Local-energy lower bounds in the M = 0⁺ sector of a two-dimensional D⁻ centre with masses 1.25 : 1

Particles 1 and 2 are electrons from different bands, with masses 1.25 and 1, and 3 is a fixed donor. They move in a continuous plane with parabolic bands and 1/r potentials. With ħ = e²/ε = 1,
H = p₁²/2.5 + p₂²/2 − 1/r₁ − 1/r₂ + 1/r₁₂,
where r₁ and r₂ are measured from particle 3.
The M = 0⁺ sector has angular momentum 0 and even parity under reflection. Its continuum starts at E∞ = −2.5, the 1s energy of the neutral donor (1, 3). Bound the bottom E₁ of its spectrum from below without knowing any higher level, with gaps relative to |E∞|.

Bounds and the final range are rounded outwards (lower ends down, upper ends up). Gaps come from the printed numbers.

Barta's inequality. Take φ = exp(−S), which needn't be normalizable. Writing ψ = φf gives ⟨H⟩ = ∫ |φ|² Σᵢ|∇ᵢf|²/(2mᵢ) + ⟨Hφ/φ⟩, so E₁ is at least the infimum of the local energy Hφ/φ = V + Σᵢ(ΔᵢS − |∇ᵢS|²)/(2mᵢ). The poles of the potential V cancel if S's slope in each distance is exactly that pair's reduced mass times its attraction, divided by ½ (in a plane), here 1.25 × 1/0.5, 1 × 1/0.5 and −(5/9) × 1/0.5. That gives S₀ = 2.5r₁ + 2r₂ − (10/9)r₁₂ and, with θᵢ the angle at particle i,
Hφ/φ = −101/18 + (20/9) cos θ₁ + (20/9) cos θ₂.
This is least on a straight line, since a stationary triangle would need all three cosines' coefficients to share a strict sign. With particle 1, 2 or 3 in the middle it is −101/18, −101/18 or −7/6, so E₁ ≥ −101/18. Dropping the repulsion gives −4.5, which is better. From above, 126 Hylleraas terms give E₁ ≤ −2.5867.

Cubic corrections. Take S = S₀ + P/(ℓ² + r₁² + r₂²) with ℓ = 1, where the cubic P leaves those slopes unchanged wherever two particles meet. Hφ/φ is concave in P, so the best P solves a convex problem. Its terms were dropped one at a time, always the one least missed on a sample of triangles. The table admits them in the reverse order, and gives the best bound so far:
term added | E₁ ≥ | gap/|E∞|
r₁₂² | −101/18 | 1.2
r₂(r₁² − r₁₂²) | −101/18 | 1.2
r₁(r₂² − r₁₂²) | −4.68 | 0.84
r₁³ | −4.57 | 0.79
r₂³ | −3.89 | 0.52
r₁₂³ | −3.83 | 0.50
[r₁r₂(r₁ + r₂ − r₁₂) + r₁₂(r₁² + r₂²)/2] | −3.6 | 0.41
r₂² | −3.586 | 0.40
r₁² | −3.542 | 0.38
r₁₂(r₁² − r₂²) | −3.538 | 0.38
With all the terms, ℓ = 0.2 gives −4.07, ℓ = 0.5 gives −3.74 and ℓ = 3 gives −4.

Certificates. Clearing denominators turns Hφ/φ − E into a polynomial of degree 11, and its Bernstein coefficients are checked to be nonnegative on boxes of size and shape that cover all triangles, however large. With P's coefficients rounded, which can cost a little,
P = 0.48r₁₂² − 0.44r₁(r₂² − r₁₂²) − 0.55r₂(r₁² − r₁₂²) proves E₁ ≥ −4.68;
P = 0.67r₁₂² − 0.76r₁³ − 0.7r₂³ − 0.22r₁(r₂² − r₁₂²) − 0.27r₂(r₁² − r₁₂²) proves E₁ ≥ −3.91;
P = 0.321r₁² + 0.277r₂² + 0.51r₁₂² − 1.37r₁³ − 1.3r₂³ − 0.573r₁₂³ − 0.876r₁(r₂² − r₁₂²) − 0.938r₂(r₁² − r₁₂²) + 1.05[r₁r₂(r₁ + r₂ − r₁₂) + r₁₂(r₁² + r₂²)/2] proves E₁ ≥ −3.549. On a few triangles, the local energy of S₀ compares as follows with that for the last P, whose three parts use the unrounded slopes:
r₁, r₂, r₁₂ | Hφ/φ for S₀ | S's three slopes | V | terms linear in S | quadratic term | Hφ/φ
0.3, 0.6, 0.3 | −5.61 | 2.45, 1.46, −0.633 | −1.667 | 2.701 | −4.146 | −3.112
0.3, 0.6, 0.9 | −1.17 | 2.59, 1.72, −0.381 | −3.8889 | 3.9441 | −2.8465 | −2.7913
0.3, 1.5, 1.2 | −5.61 | 2.55, 0.686, −0.0596 | −3.17 | 3.48 | −2.92 | −2.61
0.6, 0.3, 0.3 | −5.61 | 1.93, 1.95, −0.640 | −1.67 | 2.72 | −4.03 | −2.98
0.9, 1.2, 1.5 | −2.50 | 2.04, 1.11, −0.0491 | −1.28 | 0.42 | −2.19 | −3.05
1.2, 1.5, 0.3 | −5.61 | 2.08, 1.15, −0.754 | 1.83 | −0.92 | −3.29 | −2.38
1.5, 0.6, 1.2 | −4.25 | 1.14, 2.00, −0.0922 | −1.50 | 1.61 | −2.51 | −2.40
1.8, 2.4, 3 | −2.50 | 1.95, 0.939, −0.0365 | −0.64 | 0.06 | −1.91 | −2.49

What holds the cubic bound down at ℓ = 1. The dual optimum (uncertified) is a distribution over the triangles where Hφ/φ is least. Each row merges nearby triangles and shows the heaviest:
weight | r₁, r₂, r₁₂
46% | 0.63, 0.75, 1.24
16% | 0.239, 0.239, ≈ 0 (flat)
13% | infinitely large, as 1.00 : 1.00 : ≈ 0 (flat)
10% | ≈ 0, 0.608, 0.608 (flat)
6% | infinitely large, as 1.00 : ≈ 0 : 1.00 (flat)
5% | 0.541, ≈ 0, 0.541 (flat)
4% | all others

Higher degrees. Take S = S₀ + P/(ℓ² + r₁² + r₂²)ⁿ, with P of degree 2n + 1 and ℓ from a coarse scan:
n | coefficients | ℓ | E₁ ≥ | gap/|E∞| | seconds
1 | 10 | 1 | −3.538 | 0.38 | 0.8
2 | 40 | 1 | −2.781 | 0.078 | 5
3 | 98 | 0.7 | −2.6352 | 0.019 | 40
So −2.6352 ≤ E₁ ≤ −2.5867. The binding energy lies between 0.0867 and 0.1352.